Fermions at fillings 3/8, 4/9 and 3/5 of the lowest Landau level, with V₁ = 1, V₃ = 1 and V₅ = 0.2

Spin-polarized fermions on the infinite plane are confined to the lowest Landau level, with ν particles per flux quantum. A pair with relative angular momentum m costs Vₘ, with V₁ = 1, V₃ = 1 and V₅ = 0.2, and all others zero. We bound e, the least energy per particle, in this projected model.

Bounds are rounded outwards: lower ones down, and upper ones (the trial states' energies) up. Gaps and percentages come from the printed numbers.

The guiding centres Rⱼ have a structure factor s = ⟨|Σⱼ exp(ik·Rⱼ)|²⟩/N ≥ 0, averaged over angles and without the mean density's peak. Write x = k² and [f] = ∫s f exp(−x/2) dx. A particle has on average aₘ = 2ν − 2(−1)ᵐ + [Lₘ] ≥ 0 partners of relative angular momentum m, with Laguerre's Lₘ(x). The statistics make aₘ = 0 for even m. Pairs of holes can't be negative in number either, so aₘ ≥ 8 − 4/ν for odd m. With U = L₁ + L₃ + 0.2L₅ = 11/5 − 5x + (5/2)x² − (1/2)x³ + (1/24)x⁴ − (1/600)x⁵, e = ½ΣVₘaₘ = 2.2ν + 2.2 + [U]/2. Since s ≥ 0, any W ≤ U has [W] ≤ [U]. A certificate is a W whose moment the constraints bound from below. Interval arithmetic proves each inequality for all x > 0.

Those are the pair constraints. For three-fermion operators O, ⟨O†O + OO†⟩ ≥ 0 gives matrix conditions on the same unknowns. T2 is for a pair with odd m and a hole with angular momentum j about it, up to some m + j. Its diagonal is aₘ/4 + [ψ] ≥ 1, where ψ = 2(i!/(i + l)!) xˡ Lᵢ⁽ˡ⁾(x)² exp(−x/2), i = min(m, j) and l = |m − j|. T1 is for three particles, up to some total angular momentum, and starts with 3a₁ + a₃ ≥ 16 − 16/(3ν).

ν = 3/8.
W = −1.69L₀ − 0.806L₂ + 0.424L₃ − 0.394L₄ − 0.098L₆ = −2.564 + 2.504x − 3.368x²/2 + 3.112x³/6 − 1.864x⁴/24 + 0.588x⁵/120 − 0.098x⁶/720 ≤ U

x | 0.5 | 1 | 1.7 | 4 | 7.1 | 10 | 15.3
U | 0.265 | −0.760 | −1.207 | −0.840 | −10.42 | −47.80 | −394
W | −1.673 | −1.298 | −1.208 | −1.720 | −10.43 | −50.04 | −395

So [W] = −6.824 + 5.128ν + 0.424a₃, and e ≥ 3.025 − 2.4505 = 0.5745.

ν = 4/9. Use T2 for m = 1 and j = 1, with ψ = 2(1 − x)² exp(−x/2). The optimum with pair constraints alone violates it, with a₁/4 + [ψ] = 0.984.
W = −1.838L₀ + 0.036L₁ − 0.867L₂ + 0.341L₃ − 0.426L₄ − 0.092L₆ + 0.144ψ = −2.846 + 2.931x − 3.78x²/2 + 3.203x³/6 − 1.806x⁴/24 + 0.552x⁵/120 − 0.092x⁶/720 + 0.144ψ ≤ U

x | 0.5 | 1 | 1.7 | 4 | 7.8 | 10 | 14.9
U | 0.265 | −0.760 | −1.207 | −0.840 | −15.87 | −47.80 | −342
W | −1.735 | −1.342 | −1.209 | −1.923 | −15.87 | −48.82 | −342

So [W] = −7.056 + 5.692ν + 0.341a₃ + 0.144(a₁/4 + [ψ] − 1), and e ≥ 143/45 − 2546/1125 = 343/375.

ν = 3/5.
W = −1.71L₀ − 0.82L₂ + 0.41L₃ − 0.4L₄ − 0.1L₆ = −2.62 + 2.61x − 3.49x²/2 + 3.19x³/6 − 1.9x⁴/24 + 0.6x⁵/120 − 0.1x⁶/720 ≤ U

x | 0.5 | 1 | 1.7 | 4 | 7.3 | 10 | 15.2
U | 0.265 | −0.760 | −1.207 | −0.840 | −11.81 | −47.80 | −380
W | −1.690 | −1.298 | −1.208 | −1.789 | −11.92 | −49.91 | −381

So [W] = −1196/375 + 0.41(a₃ − 4/3), and e ≥ 3.52 − 598/375 = 722/375.

Upper bounds come from Hartree–Fock states. Uniform occupation gives 2νΣVₘ, and each density wave adds its direct energy less its exchange. Laughlin's 1/p state has aₘ = 0 for m < p, so its energy is at most the largest that the constraints then allow.

State | ν = 3/8 | ν = 4/9 | ν = 3/5
uniform occupation | 1.650 | 1.956 | 2.640
stripes | 1.101 (period 5.3) | 1.437 (period 5.4) | 2.280 (period 5.3)
triangular Wigner crystal | 1.341 | 1.765 | 2.468 (of holes)
triangular crystal of 2-particle bubbles | 1.025 | 1.435 | 2.245 (of holes)
triangular crystal of 3-particle bubbles | 1.215 | 1.501 | 2.337 (of holes)
domains of Laughlin's 1/3 and 2/3 | 2.042 | 2.411 | 2.927

Optimized lower bounds follow, first from the pair constraints up to a given m, and last with one group of them left out.

Constraints | ν = 3/8 | ν = 4/9 | ν = 3/5 | Time
m ≤ 5 | 0.167 | 0.456 | 1.646 | 0.03 s
m ≤ 7 | 0.577 | 0.914 | 1.931 | 0.04 s
m ≤ 11 | 0.593 | 0.919 | 1.939 | 0.06 s
m ≤ 15 | 0.604 | 0.931 | 1.947 | 0.08 s
m ≤ 19 | 0.610 | 0.934 | 1.951 | 0.09 s
pairs and T1 to 15 | 0.613 | 1.067 | 1.966 | 0.2 s
pairs and T2 to 4 | 0.610 | 0.942 | 1.951 | 0.09 s
pairs and T2 to 10 | 0.726 | 1.127 | 2.044 | 0.5 s
pairs and T1 to 15 and T2 to 16 | 0.768 | 1.171 | 2.075 | 1.3 s
m ≤ 19 without aₘ ≥ 0 | 0.345 | 0.795 | 1.951 | –
m ≤ 19 without hole pairs | – | – | 1.805 | –

With gaps relative to the best trial energy:
At ν = 3/8, 0.768 ≤ e ≤ 1.025 (25%); T1 and T2 close 38% of the gap that pairs leave.
At ν = 4/9, 1.171 ≤ e ≤ 1.435 (18%); T1 and T2 close 47% of the gap that pairs leave.
At ν = 3/5, 2.075 ≤ e ≤ 2.245 (7.6%); T1 and T2 close 42% of the gap that pairs leave.

The first amplitudes at the relaxations' optima are uncertified, and 0 means under 0.0005.

m | 1 | 3 | 5 | 7
ν = 3/8: aₘ with pair constraints | 0.95 | 0 | 1.36 | 5.06
with T1 and T2 | 1.03 | 0 | 2.52 | 1.80
in the best trial state | 1.10 | 0.66 | 1.48 | 1.91
ν = 4/9: aₘ with pair constraints | 1.39 | 0 | 2.41 | 4.52
with T1 and T2 | 1.37 | 0.43 | 2.68 | 2.01
in the best trial state | 1.26 | 1.22 | 1.98 | 2.29
ν = 3/5: aₘ with pair constraints | 2.07 | 1.33 | 2.49 | 4.58
with T1 and T2 | 2.11 | 1.43 | 3.07 | 2.54
in the best trial state | 2.09 | 1.90 | 2.46 | 2.71